Eight s and d bosons between the U(5), O(6) and SU(3) limits: the lowest L = 6 level

In the interacting boson model of a nucleus, eight bosons occupy one s and five d states. With n_d the number of d bosons, d̃_m = (−1)^m d_(−m) and T_k = [d† × d̃] coupled to rank k,
H = 65 n_d − Q·Q − n_d², Q = d†s + s†d̃ − 0.8 (√7/2) T₂,
in units of the quadrupole strength. Bound E, the lowest energy with angular momentum L = 6.

After allowing for any numerical error, bounds are rounded outwards (lower ones down, upper ones up), and gaps come from the printed numbers. In the pair matrices, diagonal elements are rounded down, and the others away from zero.

Q = 0.2 Q′ + 0.8 Q″ mixes generators of O(6) and SU(3), so Q·Q = 0.2 Q′·Q′ + 0.8 Q″·Q″ − 0.28 T₂·T₂. In the labels σ of O(6) and τ of O(5), Q′·Q′ = σ(σ + 4) − τ(τ + 3), while Q″·Q″ = C/2 − 3L(L + 1)/8 with the SU(3) Casimir C = λ² + μ² + λμ + 3λ + 3μ, and T₂·T₂ = [4n_d(n_d + 5) − 4τ(τ + 3) + L(L + 1)]/14. So at L = 6, H = f − 0.2 σ(σ + 4) − 0.4 C, with f = 65.4 n_d − 0.92 n_d² + 0.12 τ(τ + 3) + 13.44, and E is at least the sum of the parts' minima. This L allows τ = 3, 4, 5, 6, 7, … with n_d = τ, τ + 2, …, and f is least at n_d = 3, τ = 3. With σ ≤ 8 and C ≤ 16·19 (at λ = 16, μ = 0), E ≥ 203.52 − 19.2 − 121.6 ≥ 62.72. The first two parts both conserve τ, and together are tridiagonal in n_d, since σ(σ + 4) = 8·12 − P†P with P = d̃·d̃ − s². At τ = 3 the diagonal is (188.32, 306, 419.52) and the off-diagonal −0.2·(√440, √312), with no eigenvalue below 188.17. Next, τ = 4 has none below 246.77, τ = 5 none below 304.17 and τ = 6 none below 360.37, nor do the remaining τ. So E ≥ 188.17 − 121.6 ≥ 66.57.

H is also a sum over 28 pairs, once one-body terms are shared among 7 partners. On the pair states (s², d²) of spin 0, (sd, d²) of spin 2 and d² of spin 4, the pair Hamiltonian, rounded so that its lowest eigenvalues can only fall, is [−1.4286, −4.4722; −4.4722, 13.44], [6.1257, 2.9934; 2.9934, 16.16] and 15.04, with lowest eigenvalues ≥ −2.6701, 5.3005 and 15.04. So E ≥ 28·(−2.6701) ≥ −74.77. Fixing ⟨L·L⟩ = 42 gives 17.08.

Squares of one-body operators can't be negative, so they can be subtracted from H first, as can any multiple of L·L − 42, which vanishes in this sector. The best choice, rounded, is O₁†·O₁ + 1.64 (L·L − 42), with O₁ = −0.3 d†s + 1.7 s†d̃. The pair matrices become [0.9028, −2.1914; −2.1914, 31.9428], [3.7228, 2.9934; 2.9934, 24.8228] and 0.7428, with lowest eigenvalues ≥ 0.7488, 3.3063 and 0.7428. So E ≥ 28·0.7428 ≥ 20.79. Unrounded, the bound is 21.02. Reoptimized, it falls to 17.08 without the squares of rank 2, while any other one kind can be left out to these digits.

The lowest L = 6 states of the three symmetry limits, and diagonalization (52 states), give upper bounds. The relaxations' moments are uncertified.
source | bound on E | ⟨n_d⟩ | ⟨n_d²⟩ | ⟨Q·Q⟩
U(5) vibrator | ≤ 122.73 | 3.00 | 9.00 | 63.28
O(6) γ-soft rotor | ≤ 160.89 | 4.11 | 18.31 | 88.04
SU(3) rotor | ≤ 204.19 | 5.44 | 31.17 | 118.53
diagonalization | ≤ 112.93 | 3.18 | 10.36 | 83.35
with squares (30 ms) | ≥ 21.02 | 1.29 | 10.32 | 52.48
pairs and L·L (20 ms) | ≥ 17.08 | 1.47 | 11.79 | 66.95
So 66.57 ≤ E ≤ 112.93, with the lower bound from the tridiagonal matrices. Relative to the quadrupole energy 83.35, the gaps are 60% for the separate Casimirs, 56% for the tridiagonal bound, 115% for pairs with ⟨L·L⟩ fixed and 110% with squares. Those last two fix only the mean of L·L, and mixing 21/136 of the true L = 16 level into the L = 0 one meets that at the energy (21/136)·421.12 + (115/136)·(−45.35) ≈ 26.68, which no positivity condition could exclude.

Two lower bounds and the upper bound, for even L up to 8:
L | tridiagonal | with squares | E ≤
0 | −129.79 | −45.40 | −45.35
2 | −65.72 | −36.11 | 5.75
4 | −0.27 | −14.23 | 58.31
6 | 66.57 | 21.02 | 112.93
8 | 134.77 | 71.16 | 169.84
E(2) − E(0) lies between 9.24 and 51.15, and the ratio [E(4) − E(0)]/[E(2) − E(0)] between 0.88 and 11.22.